Density-matrix conditions for cytosine in the Pariser–Parr–Pople model

The molecule is C₄H₅N₃O, with the SMILES NC1=NC(=O)NC=C1. Its eight heavy atoms, numbered in that order, have one π orbital each, and the eight bonds are 1–2–3–4–5, 6–7–8, 2–8 and 4–6. The Hamiltonian is H = −t Σ hᵢⱼ + Σ εᵢnᵢ + U Σ nᵢ↑nᵢ↓ + Σ Vᵢⱼ(nᵢ − zᵢ)(nⱼ − zⱼ), where hᵢⱼ = Σσ (c†ᵢσ cⱼσ + h.c.) hops along a bond. Here t = 2.4 eV and U = 11.26 eV. The site energy εᵢ is −10 eV on nitrogens 1 and 6, −2 eV on nitrogen 3, −4 eV on oxygen 5, and 0 elsewhere. The core charge zᵢ is 2 on atoms 1 and 6, and 1 elsewhere. The geometry is idealized as flat, with bonds of 1.4 Å, regular rings and radial bonds from the rings. The last sum has each pair of atoms once. At r Å apart, Vᵢⱼ is Ohno's form U/√(1 + (Ur/14.4)²) rounded to 0.01 eV, which at the shortest distances gives 7.59 eV at 1.40 Å, 5.25 eV at 2.425 Å and 4.68 eV at 2.80 Å.

We bound E₀, the lowest energy of this finite lattice model with 10 π electrons and any spin, by minimizing ⟨H⟩ under conditions that every two-electron density matrix obeys. The dual solutions are verified in interval arithmetic.

Bounds are rounded outwards (lower ones down, upper ones up). Gaps, gains and their percentages come from the printed numbers.

The Hückel levels are −11.150, −10.608, −5.402, −3.989, −2.462, 1.076, 2.360 and 4.175 eV, so 10 free electrons close a shell below a gap of 3.538 eV. The best determinant found gives E₀ ≤ −40.5490 eV and a Lanczos vector of spin 0 over 3136 determinants gives E₀ ≤ −41.1879 eV, a correlation energy of 0.6389 eV.

Averaged over spin rotations, the one- and two-electron density matrices have 1108 distinct entries, which fix ⟨H⟩ and are tied by ⟨Σnᵢ⟩ = 10 and ⟨c†c(Σnᵢ − 10)⟩ = 0. Condition D asks for ⟨A†A⟩ ≥ 0 for every combination A of products cc, which gives blocks of 36 singlet and 28 triplet pairs. Alone, it lets all 45 electron pairs take the ground state of two electrons with the one-body terms divided by 9, after the products of charges are expanded. That energy is at least −7.9031 eV for a singlet and −7.9008 eV for a triplet, so E₀ ≥ 225.12 + 45×(−7.9031) = −130.5195 eV. This puts 5.15 electrons in one orbital.

Q does the same for c†c†, and G for c†c less a constant, with 64 charge and 64 spin operators. T1 and T2 ask for ⟨A†A + AA†⟩ ≥ 0 with A made of ccc or of c†cc, in which three-electron terms cancel. Here their terms lie on at most two atoms or on one of the 10 connected triples.

conditions | largest block | seconds | E₀ ≥ | gap/correlation energy
DQ | 36 | 1.7 | −47.131 | 930%
DG | 64 | 3.3 | −41.550 | 57%
DQG | 64 | 4.2 | −41.3202 | 21%
DQG + T1 | 76 | 5.0 | −41.3040 | 18%
DQG + T2 terms within a bond | 64 | 4.1 | −41.3202 | 21%
DQG + T2 terms on any two atoms | 176 | 7.0 | −41.2908 | 16%
DQG + T1 + T2 | 236 | 14 | −41.2537 | 10%

The optima found violate the missing conditions by these lowest eigenvalues, for A with a unit vector of coefficients over distinct products of spin orbitals.

optimum | Q (singlet, triplet) | G (charge, spin) | T1 (spin ½, 3/2) | T2 (spin ½, 3/2)
D | −3.9, −3.9 | −20, −21 | −3.9, −1.5 | −17, −17
DQ | imposed | −1.8, −1.6 | −0.48, −0.32 | −1.8, −1.4
DG | −0.046, −0.012 | imposed | −0.023, ≥ 0 | −0.037, −0.013
DQG | imposed | imposed | −0.0030, ≥ 0 | −0.0048, −0.0031
DQG + T1 | imposed | imposed | imposed | −0.0032, −0.0026

A most violated T2 operator at the DQG optimum has 10%, 69% and 21% of its weight on one, two and three atoms. Of the 0.0665 eV that T1 and T2 gain together, T1 alone brings 24% and T2 within bonds 0%. Taking one block out of DQG lowers its unrounded bound (in eV) by 4.513 for G's charge block, 0.159 for G's spin block, 0.145 for Q's singlets, 0.032 for Q's triplets and 0.024 for D's singlets, and by under 0.001 for D's triplets. Some of the uncertified optimal moments compare with the trial state's as follows.

moment | DQ | DQG | all five | trial state
⟨n₁⟩ | 1.621 | 1.719 | 1.720 | 1.722
⟨n₂⟩ | 1.251 | 0.876 | 0.873 | 0.867
⟨n₃⟩ | 1.103 | 1.357 | 1.361 | 1.365
⟨n₄⟩ | 1.228 | 0.752 | 0.746 | 0.738
⟨n₅⟩ | 1.426 | 1.659 | 1.662 | 1.667
⟨n₁↑n₁↓⟩ | 0.621 | 0.725 | 0.727 | 0.730
⟨n₂↑n₂↓⟩ | 0.256 | 0.164 | 0.167 | 0.166
⟨n₃↑n₃↓⟩ | 0.107 | 0.417 | 0.426 | 0.432
⟨n₄↑n₄↓⟩ | 0.242 | 0.118 | 0.120 | 0.118
⟨n₅↑n₅↓⟩ | 0.426 | 0.669 | 0.673 | 0.679
⟨h₁₂⟩ | 0.781 | 1.083 | 1.084 | 1.087
⟨h₂₃⟩ | 0.254 | 1.206 | 1.215 | 1.222
⟨h₂₈⟩ | 0.263 | 0.927 | 0.926 | 0.920
⟨h₃₄⟩ | 0.301 | 0.976 | 0.973 | 0.969
⟨h₄₅⟩ | 0.637 | 1.257 | 1.259 | 1.263
⟨S₁·S₂⟩ | −0.003 | −0.116 | −0.117 | −0.117
⟨S₂·S₃⟩ | −0.008 | −0.186 | −0.181 | −0.179
⟨S₂·S₈⟩ | −0.010 | −0.116 | −0.109 | −0.103
⟨S₃·S₄⟩ | −0.027 | −0.121 | −0.114 | −0.109
natural occupation 4 | 1.096 | 1.958 | 1.961 | 1.966
natural occupation 5 | 1.037 | 1.946 | 1.946 | 1.952
natural occupation 6 | 0.997 | 0.069 | 0.068 | 0.056
natural occupation 7 | 0.976 | 0.039 | 0.037 | 0.032

As the electron number N varies, the first three rungs give these lower bounds.

N | best determinant | trial spin | E₀ ≤ | DQ | DG | DQG | last gap/correlation energy
8 | −38.692 | 1 | −39.412 | −59.921 | −39.930 | −39.821 | 57%
9 | −42.015 | 1/2 | −42.805 | −55.622 | −43.784 | −43.218 | 52%
10 | −40.5490 | 0 | −41.1879 | −47.131 | −41.550 | −41.3202 | 21%
11 | −31.067 | 1/2 | −31.488 | −34.362 | −32.000 | −31.657 | 40%
12 | −14.549 | 0 | −15.078 | −16.536 | −15.476 | −15.126 | 9.1%